Weighted cluster bounds for the t–J model on the chain of edge-sharing hexagons at n = 1/4

Spin-½ electrons move on an infinite one-dimensional lattice with sites A, B, C and D in each cell, and the operators c are projected so that no site is doubly occupied. Each cell's bonds, with the far end's cell offset in brackets, are of two types:
  α (legs): A–B, C–D, B–A(1), D–C(1)
  β (rungs): A–C
Coordination numbers are 3 for A and C, and 2 for B and D.

  H = Σ_bonds [−t T_ij + J(S_i·S_j − (1/4) n_i n_j)],

with T_ij = Σ_σ (c†_iσ c_jσ + h.c.), n_i = n_i↑ + n_i↓ and S_i the spin at i. Here t = 1 and J = 0.4. There are n = 1/4 electrons per site, or 1 per cell, and e is the ground-state energy per site. How well do clusters of 2 to 10 sites bound e from below?

Bounds are rounded outwards (lower ones down, upper ones up), and levels are rounded down unless marked “about”; a tiny safety margin can shift even round values. Unless stated otherwise, gaps and percentages come from the printed numbers.

Single bonds. Sharing each site's terms equally among its bonds writes H − μ Σ n_i, with μ = −2.5, as a sum of two-site operators h.
  α, 4 per cell (1 = A, 2 = B): h = −T_12 + 0.4 S_1·S_2 − 0.1 n_1 n_2 + (5/6) n_1 + 1.25 n_2. With N = 0 to 2 electrons the lowest levels are 0, 25/24 − (1/24)√601 ≥ 0.0201 and 101/60.
  β, 1 per cell (1 = A, 2 = C): h = −T_12 + 0.4 S_1·S_2 − 0.1 n_1 n_2 + (5/6)(n_1 + n_2). The levels are 0, −1/6 and 19/15.
A cell has ⟨Σ n_i⟩ = 1, so e ≥ [4 × (0) − 0.1667 − 2.5]/4 ≥ −0.6667.

Upper bounds come from trial states. Uncorrelated sites, filled at random, have energy −1/128. A Fermi sea with one fixed spin direction on each site (a net spin of 0.12 per site) gives e ≤ −0.4978. Matrix-product states of bond dimension 16, 40 and 100 give e ≤ −0.5339, −0.5358 and −0.5361. A gap is the distance from a lower bound to −0.5361, relative to the energy −1/128 + 0.5361 ≈ 0.5283 gained over the uncorrelated sites.

Anderson's clusters. Averaging a ground state over the lattice's symmetries keeps its energy and gives equivalent terms equal means. The equivalent sites are A ~ C and B ~ D. So if a cluster operator h has the same total coefficient, for each type of term, as one cell of H − μ Σ n_i, then 4e − μ = ⟨h⟩, which is at least the lowest level λ of h over all sectors of particle number and Sᶻ. Each bound has its own best μ, and a cluster's means refer to a mixture of the lowest states of h with the right density. The table gives the lower bound on e when each total is shared equally, and when the shares are optimized. Sites are named by position, so B1 is site B of cell 1.
row | sites | shape | bonds | largest sector | equal weights | optimized | gap | seconds
(a) | A0 B0 C0 | path | 1α 1β | 6 | −0.7501 | −0.6404 | 20% | <0.1
(b) | A0 B0 C0 D0 | path | 2α 1β | 12 | −0.6404 | −0.6404 | 20% | <0.1
(c) | B0 A1 B1 C1 | star | 2α 1β | 12 | −0.7501 | −0.6404 | 20% | <0.1
(d) | A0 B0 C0 D0 A1 | path | 3α 1β | 30 | −0.6292 | −0.6025 | 13% | 0.1
(e) | A0 B0 A1 B1 C1 | tree | 3α 1β | 30 | −0.6571 | −0.5950 | 11% | 0.1
(f) | A0 B0 C0 D0 A1 C1 | 6-ring | 4α 2β | 90 | −0.5878 | −0.5878 | 9.8% | <0.1
(g) | A0 B0 A1 B1 C1 A2 | tree | 4α 1β | 90 | −0.6216 | −0.5852 | 9.3% | <0.1
(h) | A0 B0 C0 D0 A1 B1 C1 | 6-ring, one dangling site | 5α 2β | 210 | −0.6049 | −0.5832 | 8.9% | 0.2
(i) | A0 B0 D0 A1 B1 C1 D1 | tree | 5α 1β | 210 | −0.6271 | −0.5810 | 8.5% | 0.3
(j) | A0 B0 C0 D0 A1 B1 C1 D1 | 6-ring, two dangling sites | 6α 2β | 560 | −0.6095 | −0.5801 | 8.3% | 0.8
(k) | A0 B0 C0 D0 A1 B1 C1 D1 A2 | 6-ring, three dangling sites | 7α 2β | 1680 | −0.5951 | −0.5649 | 5.5% | 3
(l) | B0 D0 A1 B1 C1 D1 A2 B2 C2 | 6-ring, three dangling sites | 7α 2β | 1680 | −0.5895 | −0.5683 | 6.1% | 3
(m) | A0 B0 C0 D0 A1 B1 C1 D1 A2 C2 | two 6-rings | 8α 3β | 4200 | −0.5642 | −0.5547 | 3.5% | 4
(n) | B0 D0 A1 B1 C1 D1 A2 B2 C2 D2 | 6-ring, four dangling sites | 8α 2β | 4200 | −0.5733 | −0.5588 | 4.3% | 3
With equal weights (e), (h), (i), (j), (k) and (l) each lose to some smaller cluster. At equal size, optimized (g) beats (f) and (i) beats (h) despite having fewer bonds.

Number the sites as listed, from 1. Row (a) has bonds α 12, β 13. Its optimized weights, at μ = −2.56, round to
  h = −4 T_12 − T_13 + 1.6 S_1·S_2 + 0.4 S_1·S_3 − 0.4 n_1 n_2 − 0.1 n_1 n_3 + 4.12 n_1 + n_3 + 5.12 n_2.
With 0, 1, 2, … electrons the lowest levels are about 0.000, −0.002, 1.29, 8.52. The proved minimum gives e ≥ [−0.0020 − 2.56]/4 = −0.6405. A separate certificate, not shown, has less rounded coefficients, and its own minimum over all particle numbers gives −0.6404.

Row (e) has bonds α 12 23 34, β 35. Its optimized weights, at μ = −1.71, round to
  h = −1.41 T_12 − 2.03 T_23 − 0.56 T_34 − T_35 + 0.77 S_1·S_2 + 0.99 S_2·S_3 − 0.16 S_3·S_4 + 0.4 S_3·S_5 − 0.45 n_1 n_2 − 0.74 n_2 n_3 + 0.79 n_3 n_4 − 0.1 n_3 n_5 + 0.73 n_1 + 2.23 n_3 + 0.46 n_5 + 3.3 n_2 + 0.12 n_4.
The levels are about 0.00, −0.669, −0.671, −0.20, 1.39, 5.25. The proved minimum gives e ≥ [−0.6708 − 1.71]/4 = −0.5952. A separate certificate with less rounded coefficients gives −0.5950.

Row (g) has bonds α 12 23 34 46, β 35. Its optimized weights, at μ = −1.86, round to
  h = −1.65(T_12 + T_46)/2 − 2.35(T_23 + T_34)/2 − T_35 + 1.01(S_1·S_2 + S_4·S_6)/2 + 0.59(S_2·S_3 + S_3·S_4)/2 + 0.4 S_3·S_5 − 0.48(n_1 n_2 + n_4 n_6)/2 + 0.08(n_2 n_3 + n_3 n_4)/2 − 0.1 n_3 n_5 + (n_1 + n_6)/2 + 2.11 n_3 + 0.61 n_5 + 3.72(n_2 + n_4)/2.
The levels are about 0.00, −0.482, −0.480, −0.17, 0.84, 2.50, 5.84. The proved minimum gives e ≥ [−0.4816 − 1.86]/4 = −0.5854. A separate certificate with less rounded coefficients gives −0.5852.

Row (j) has bonds α 12 25 34 47 56 78, β 13 57. In its certificate, at μ = −1.68, h is the sum over rows of the coefficient times the average of the operators.
operators | equal share | mean at equal shares (uncertified) | optimized coefficient, rounded
T_ij on α bonds, total −4:
  T_12, T_34 | 1/3 | 0.49 | −1.61
  T_25, T_47 | 1/3 | 0.58 | −2.03
  T_56, T_78 | 1/3 | 0.39 | −0.36
T_ij on β bonds, total −1:
  T_13 | 1/2 | 0.41 | 0.08
  T_57 | 1/2 | 0.49 | −1.08
S_i·S_j on α bonds, total 1.6:
  S_1·S_2, S_3·S_4 | 1/3 | −0.01 | 1.49
  S_2·S_5, S_4·S_7 | 1/3 | −0.02 | 0.71
  S_5·S_6, S_7·S_8 | 1/3 | −0.003 | −0.6
n_i n_j on α bonds, total −0.4:
  n_1 n_2, n_3 n_4 | 1/3 | 0.01 | −1.05
  n_2 n_5, n_4 n_7 | 1/3 | 0.03 | −0.38
  n_5 n_6, n_7 n_8 | 1/3 | 0.004 | 1.03
S_i·S_j on β bonds, total 0.4:
  S_1·S_3 | 1/2 | −0.01 | 0.2
  S_5·S_7 | 1/2 | −0.06 | 0.2
n_i n_j on β bonds, total −0.1:
  n_1 n_3 | 1/2 | 0.02 | 0.51
  n_5 n_7 | 1/2 | 0.08 | −0.61
n_i on A and C, total 3.36:
  n_1, n_3 | 1/2 | 0.23 | 0.7
  n_5, n_7 | 1/2 | 0.36 | 2.66
n_i on B and D, total 3.36:
  n_2, n_4 | 1/2 | 0.30 | 3.57
  n_6, n_8 | 1/2 | 0.11 | −0.21
The levels are about 0.00, −0.49, −0.641, −0.639, −0.54, −0.10, 0.65, 2.32, 4.77. The proved minimum gives e ≥ [−0.6410 − 1.68]/4 ≥ −0.5803. A separate certificate with less rounded coefficients gives −0.5801. Equal weights let ⟨n_2⟩ exceed ⟨n_6⟩ by 0.19, and the optimum brings both to about 0.20.

Reweighting (j) gains 0.0294, or 40% of its gap at equal weights. By the unrounded bounds of separate runs, reweighting only n_i gives 76% of that gain, only S_i·S_j gives 36%, only n_i n_j gives 36% and only T_ij gives 36%. Reweighting all but n_i gives 82%, all but S_i·S_j gives over 99%, all but n_i n_j gives over 99% and all but T_ij gives 88%.

The gap 0.0440 of (j) splits among the terms of H by the difference of their uncertified means:
term | coefficient per site | mean in the bound | in the best trial state | part of the gap
T_ij on α bonds | −1 | 0.44696 | 0.39635 | 0.051
T_ij on β bonds | −0.25 | 0.48876 | 0.52047 | −0.008
S_i·S_j on α bonds | 0.4 | −0.01308 | −0.00934 | 0.001
Three smaller terms, not listed, make up −0.0003.

Result: −0.5547 ≤ e ≤ −0.5361, a gap of 3.5%. The lower bound comes from row (m), by a separate certificate that is not shown. The best mean-field energy found, −0.4978, is too high by 0.0383 to 0.0569.